Closed-form bounds for a benzenoid C₃₀H₁₆ hydrocarbon of eight rings in the Hubbard model

The molecule is C₃₀H₁₆, with the SMILES c1ccc2c(c1)cc1ccc3ccc4ccc5cc6ccccc6c6c5c4c3c1c26. Its 30 carbons, numbered in that order, have one π orbital each, and the 37 bonds are 1–2–3–4–5–6, 7–8–…–30, 1–6, 4–30, 5–7, 8–29, 11–28, 14–27, 17–26, 19–24 and 25–30. The Hamiltonian is H = −t Σ hᵢⱼ + U Σ nᵢ↑nᵢ↓, where hᵢⱼ = Σσ (c†ᵢσ cⱼσ + h.c.) hops along a bond. Here t = 1 and U = 4, so energies are in units of t.

We bracket E₀, the lowest energy of this finite lattice model with 30 π electrons, from the bond graph and its spectrum. Working figures are rounded, while bounds come from interval arithmetic.

Bounds are rounded outwards (lower ones down, upper ones up), and working figures to the nearest. Gaps and percentages come from the printed bounds, and a percentage after “at least” is rounded down.

The graph is bipartite, with the 15 atoms 1, 3, 5, 8, 10, 12, 14, 16, 18, 20, 22, 24, 26, 28 and 30 on one sublattice and 15 on the other, so by Lieb's theorem the ground state has spin 0. Its adjacency matrix A has no zero eigenvalues, and the eigenvalues are ±x, where y = x² solves y¹⁵ − 37y¹⁴ + 608y¹³ − … − 841 = 0. So x = 2.6835, 2.3294, 2.2539, 1.9735, 1.7715, 1.6503, 1.4593, 1.2617, 1.2199, 1.1614, 1.0637, 0.8649, 0.7301, 0.6923 and 0.2941. Dropping the repulsion gives E₀ ≥ −2Σx ≥ −42.819.

Langer and Mattis's bound splits H − 30 by spin, into two copies of Tσ + Σsᵢ(nᵢσ − ½), where Tσ is one spin's hopping and sᵢ = 2nᵢ,−σ − 1 = ±1 is conserved. With s the diagonal matrix of those signs, each is at least −½tr√(A² + 1 − (As + sA)). Changing sign on one sublattice reverses only the last term, so by concavity it can be dropped:
E₀ ≥ 30 − tr√(A² + 1) ≈ 30 − 2(2.8638 + 2.5350 + 2.4658 + 2.2124 + 2.0343 + 1.9296 + 1.7691 + 1.6099 + 1.5774 + 1.5326 + 1.4600 + 1.3221 + 1.2382 + 1.2163 + 1.0424) = −23.6178, and the certified bound is E₀ ≥ −23.618.

Counting closed walks avoids the eigenvalues. From tr A² = 74, Jensen's inequality gives E₀ ≥ 30 − 30√(37/15 + 1) ≥ −25.857. The graph has 37 bonds, 58 two-bond paths, 93 three-bond paths, 14 three-armed stars and eight 6-cycles, so tr A⁴ = 2×37 + 4×58 = 306 and tr A⁶ = 2×37 + 12×58 + 6×93 + 12×14 + 12×8 = 1592. The Gauss rule with these moments of y = x² has nodes at the roots of 926y² − 6279y + 6043, 1.1613 and 5.6195, with weights 21.2159 and 8.7841. It can only overestimate √(y + 1), whose fourth derivative is negative, so E₀ ≥ −23.791, which recovers 92% of the 2.239 that Jensen lost.

For upper bounds, let the two spins fill the negative levels of −A with opposite staggered potentials ±Δ. At Δ = 1.5, with ω = √(x² + Δ²), each eigenvalue ±x contributes −x²/ω to the hopping energy and Δ/ω to the total staggered moment.

x | eigenvalues | ω | x²/ω | Δ/ω
2.6835 | 2 | 3.0743 | 2.3424 | 0.4879
2.3294 | 2 | 2.7706 | 1.9585 | 0.5414
2.2539 | 2 | 2.7074 | 1.8764 | 0.5540
1.9735 | 2 | 2.4789 | 1.5711 | 0.6051
1.7715 | 2 | 2.3213 | 1.3519 | 0.6462
1.6503 | 2 | 2.2301 | 1.2212 | 0.6726
1.4593 | 2 | 2.0927 | 1.0176 | 0.7168
1.2617 | 2 | 1.9601 | 0.8121 | 0.7653
1.2199 | 2 | 1.9334 | 0.7697 | 0.7758
1.1614 | 2 | 1.8971 | 0.7110 | 0.7907
1.0637 | 2 | 1.8389 | 0.6153 | 0.8157
0.8649 | 2 | 1.7315 | 0.4320 | 0.8663
0.7301 | 2 | 1.6682 | 0.3195 | 0.8992
0.6923 | 2 | 1.6521 | 0.2901 | 0.9079
0.2941 | 2 | 1.5286 | 0.0566 | 0.9813

The hopping energy is −30.6908, and the moment per atom is m = 0.73508. Each atom's double occupancy is (1 − mᵢ²)/4, and uneven moments only lower the total, so this spin-density wave's repulsion is at most 30(1 − m²) ≈ 13.7897, and E₀ ≤ −16.901. A self-consistent unrestricted determinant reaches −16.953, with |n↑ − n↓| = 0.78 (7, 18), 0.77 (6, 9, 10, 12, 13, 15, 16, 20), 0.76 (1, 2, 3, 21, 22, 23), 0.68 (4, 24, 25, 30) and 0.67 (5, 8, 11, 14, 17, 19, 26, 27, 28, 29) on the atoms in brackets.

The free determinant Φ can also be mixed with Σ(nᵢ↑ − ½)(nᵢ↓ − ½)Φ. Φ's bond orders pᵢⱼ = (sign A)ᵢⱼ are 0.605 (1–2), 0.724 (1–6), 0.714 (2–3), 0.574 (3–4), 0.511 (4–5), 0.504 (4–30), 0.548 (5–6), 0.571 (5–7), 0.628 (7–8), 0.501 (8–9), 0.493 (8–29), 0.773 (9–10), 0.509 (10–11), 0.564 (11–12), 0.536 (11–28), 0.718 (12–13), 0.567 (25–26), 0.486 (25–30), 0.518 (26–27) and 0.526 (27–28) up to symmetry. Before rounding, they have Σp⁴ = 4.841 over all pairs and Σp³ = 7.645 over bonds. By Wick's theorem the new state has norm² v = (30 + 2×4.841)/16 = 2.480, and lies (42.819 + 2×7.645)/(4v) = 5.858 above Φ. This two-state mixture has about −12.819 + 2.929 − √(2.929² + 16v), and gives E₀ ≤ −16.836.

A product of singlets puts the six-electron ground state on the hexagons {1, 2, 3, 4, 5, 6}, {8, 9, 10, 11, 28, 29}, {14, 15, 16, 17, 26, 27} and {19, 20, 21, 22, 23, 24} (at most −3.6687 each) and the two-electron one on 12–13 and 25–30 (2 − √8 = −0.8284 each), and leaves one electron on each of atoms 7 and 18. The other 11 bonds average to zero, so E₀ ≤ −16.331.

With the unrestricted determinant, −23.618 ≤ E₀ ≤ −16.953, a gap of 39% of that state's binding energy from separate atoms. A matrix-product state of bond dimension 200 reaches −20.360, so at least 51% of that gap is on the upper side. Redoing the closed-form constructions at other U, with Δ retuned (to 0, the free determinant, for U ≤ 2), gives:

U | E₀ ≥ | ≤ spin-density wave | ≤ two-state mixture | ≤ product of singlets | gap to the best of these
0.5 | −39.291 | −39.068 | −39.172 | −32.631 | 0.30%
1 | −36.180 | −35.318 | −35.715 | −29.527 | 1.3%
2 | −30.996 | −27.818 | −29.190 | −24.109 | 6.2%
8 | −15.424 | −9.021 | 7.176 | −9.136 | 69%
16 | −8.733 | −4.595 | 54.743 | −4.733 | 85%